The saturation field of a Heisenberg magnet on a graph of six sites and eleven bonds

Site i has spin sᵢ and spin vector Sᵢ (ħ = 1). When −BΣᵢ Sᵢᶻ is added, the fully polarized state is a ground state exactly when B ≥ B*. Enclose B* for
  (a) H = S₁·S₂ + S₁·S₃ + S₁·S₄ + S₂·S₃ + S₂·S₄ + S₂·S₅ + S₃·S₅ + S₃·S₆ + S₄·S₅ + S₄·S₆ + S₅·S₆, with spin 1/2 on sites 1, 3, 4 and 6; 1 on sites 2 and 5
  (b) H = S₁·S₂ + S₁·S₃ + S₁·S₄ + S₂·S₃ + S₂·S₄ + S₂·S₅ + S₃·S₅ + S₃·S₆ + S₄·S₅ + S₄·S₆ + S₅·S₆, with all spins 1/2
  (c) H = S₁·S₂ + S₁·S₃ + S₁·S₄ + S₂·S₃ + S₂·S₄ + S₂·S₅ + S₃·S₅ + S₃·S₆ + S₄·S₅ + S₄·S₆ + S₅·S₆, with all spins 1
  (d) H = 2S₁·S₂ + 2S₁·S₃ + 2S₁·S₄ + 2S₂·S₃ + 2S₂·S₄ + S₂·S₅ + 2S₃·S₅ + 2S₃·S₆ + 2S₄·S₅ + 2S₄·S₆ + 2S₅·S₆, with spin 1/2 on sites 1, 3, 4 and 6; 5/2 on sites 2 and 5

(a) Put nᵢ = sᵢ − Sᵢᶻ ≥ 0 and let J be the couplings. Counted from the polarized state, the energy is Σ Jnᵢnⱼ + Σ (B − Σⱼ Jsⱼ)nᵢ plus the transverse exchange. With |A|² = A†A, that exchange is the cross part of W/2, where
  W = (1/4)|4S₁⁺ + S₂⁺ + S₃⁺ + S₄⁺|² + (1/4)|S₃⁺ + S₄⁺ + S₅⁺ + 4S₆⁺|² + (1/20)|5S₂⁺ + 3S₃⁺ + 3S₄⁺ + 4S₅⁺|² + (1/20)|S₃⁺ + S₄⁺ + 3S₅⁺|² + |S₃⁺ − S₄⁺|².
The rest of W is Σ κᵢSᵢ⁻Sᵢ⁺, and Sᵢ⁻Sᵢ⁺ = nᵢ(2sᵢ + 1 − nᵢ) ≤ 2sᵢnᵢ. Both W and Σ Jnᵢnⱼ are nonnegative and can be dropped. So no number of flips lowers the energy once B ≥ Σⱼ Jsⱼ + κᵢsᵢ at every site:
site | Σⱼ Jsⱼ | κᵢ | field
1 | 2 | 4 | 4
2 | 5/2 | 1/4 + 5/4 = 3/2 | 4
3 | 3 | 1/4 + 1/4 + 9/20 + 1/20 + 1 = 2 | 4
4 | 3 | 1/4 + 1/4 + 9/20 + 1/20 + 1 = 2 | 4
5 | 5/2 | 1/4 + 4/5 + 9/20 = 3/2 | 4
6 | 2 | 4 | 4
So B* ≤ 4.

One magnon, made by Σ uᵢSᵢ⁻, lowers the energy if B < Σ Jsᵢsⱼ(uᵢ − uⱼ)²/Σ sᵢuᵢ². With u = (−1, −1, 3, 3, −1, −1),
  B* ≥ [3·4²]/[3·1² + 3²] = 4. The bounds meet, so B* = 4.

(b) Now
  W = (1/3)|3S₁⁺ + S₂⁺ + S₃⁺ + S₄⁺|² + (1/3)|S₃⁺ + S₄⁺ + S₅⁺ + 3S₆⁺|² + (1/3)|S₂⁺ + 2S₃⁺ − S₄⁺ + S₅⁺|² + |S₂⁺ + S₄⁺ + S₅⁺|² + (1/3)|S₂⁺ − S₅⁺|².
It is enough that B reach these fields:
site | Σⱼ Jsⱼ | κᵢ | field
1 | 3/2 | 3 | 3
2 | 2 | 1/3 + 1/3 + 1 + 1/3 = 2 | 3
3 | 2 | 1/3 + 1/3 + 4/3 = 2 | 3
4 | 2 | 1/3 + 1/3 + 1/3 + 1 = 2 | 3
5 | 2 | 1/3 + 1/3 + 1 + 1/3 = 2 | 3
6 | 3/2 | 3 | 3
So B* ≤ 3.

With u = (−1, −1, 2, 2, −1, −1),
  B* ≥ [2·3²]/[2·1² + 2²] = 3. The bounds meet, so B* = 3.

(c) Now
  W = (1/3)|3S₁⁺ + S₂⁺ + S₃⁺ + S₄⁺|² + (1/3)|S₃⁺ + S₄⁺ + S₅⁺ + 3S₆⁺|² + (1/3)|S₂⁺ + 2S₃⁺ − S₄⁺ + S₅⁺|² + |S₂⁺ + S₄⁺ + S₅⁺|² + (1/3)|S₂⁺ − S₅⁺|².
It is enough that B reach these fields:
site | Σⱼ Jsⱼ | κᵢ | field
1 | 3 | 3 | 6
2 | 4 | 1/3 + 1/3 + 1 + 1/3 = 2 | 6
3 | 4 | 1/3 + 1/3 + 4/3 = 2 | 6
4 | 4 | 1/3 + 1/3 + 1/3 + 1 = 2 | 6
5 | 4 | 1/3 + 1/3 + 1 + 1/3 = 2 | 6
6 | 3 | 3 | 6
So B* ≤ 6.

With u = (−1, −1, 2, 2, −1, −1),
  B* ≥ [8·3²]/[4·1² + 2·2²] = 6. The bounds meet, so B* = 6.

(d) Now
  W = (2/7)|7S₁⁺ + S₂⁺ + S₃⁺ + S₄⁺|² + (2/7)|S₃⁺ + S₄⁺ + S₅⁺ + 7S₆⁺|² + (2/21)|3S₂⁺ + 6S₃⁺ − S₄⁺ + 3S₅⁺|² + (2/15)|3S₂⁺ + 5S₄⁺ + 3S₅⁺|² + (37/35)|S₂⁺ − S₅⁺|².
It is enough that B reach these fields:
site | Σⱼ Jsⱼ | κᵢ | field
1 | 7 | 14 | 14
2 | 11/2 | 2/7 + 6/7 + 6/5 + 37/35 = 17/5 | 14
3 | 12 | 2/7 + 2/7 + 24/7 = 4 | 14
4 | 12 | 2/7 + 2/7 + 2/21 + 10/3 = 4 | 14
5 | 11/2 | 2/7 + 6/7 + 6/5 + 37/35 = 17/5 | 14
6 | 7 | 14 | 14
So B* ≤ 14.

With u = (−1, −1, 6, 6, −1, −1),
  B* ≥ [12·7²]/[6·1² + 6²] = 14. The bounds meet, so B* = 14.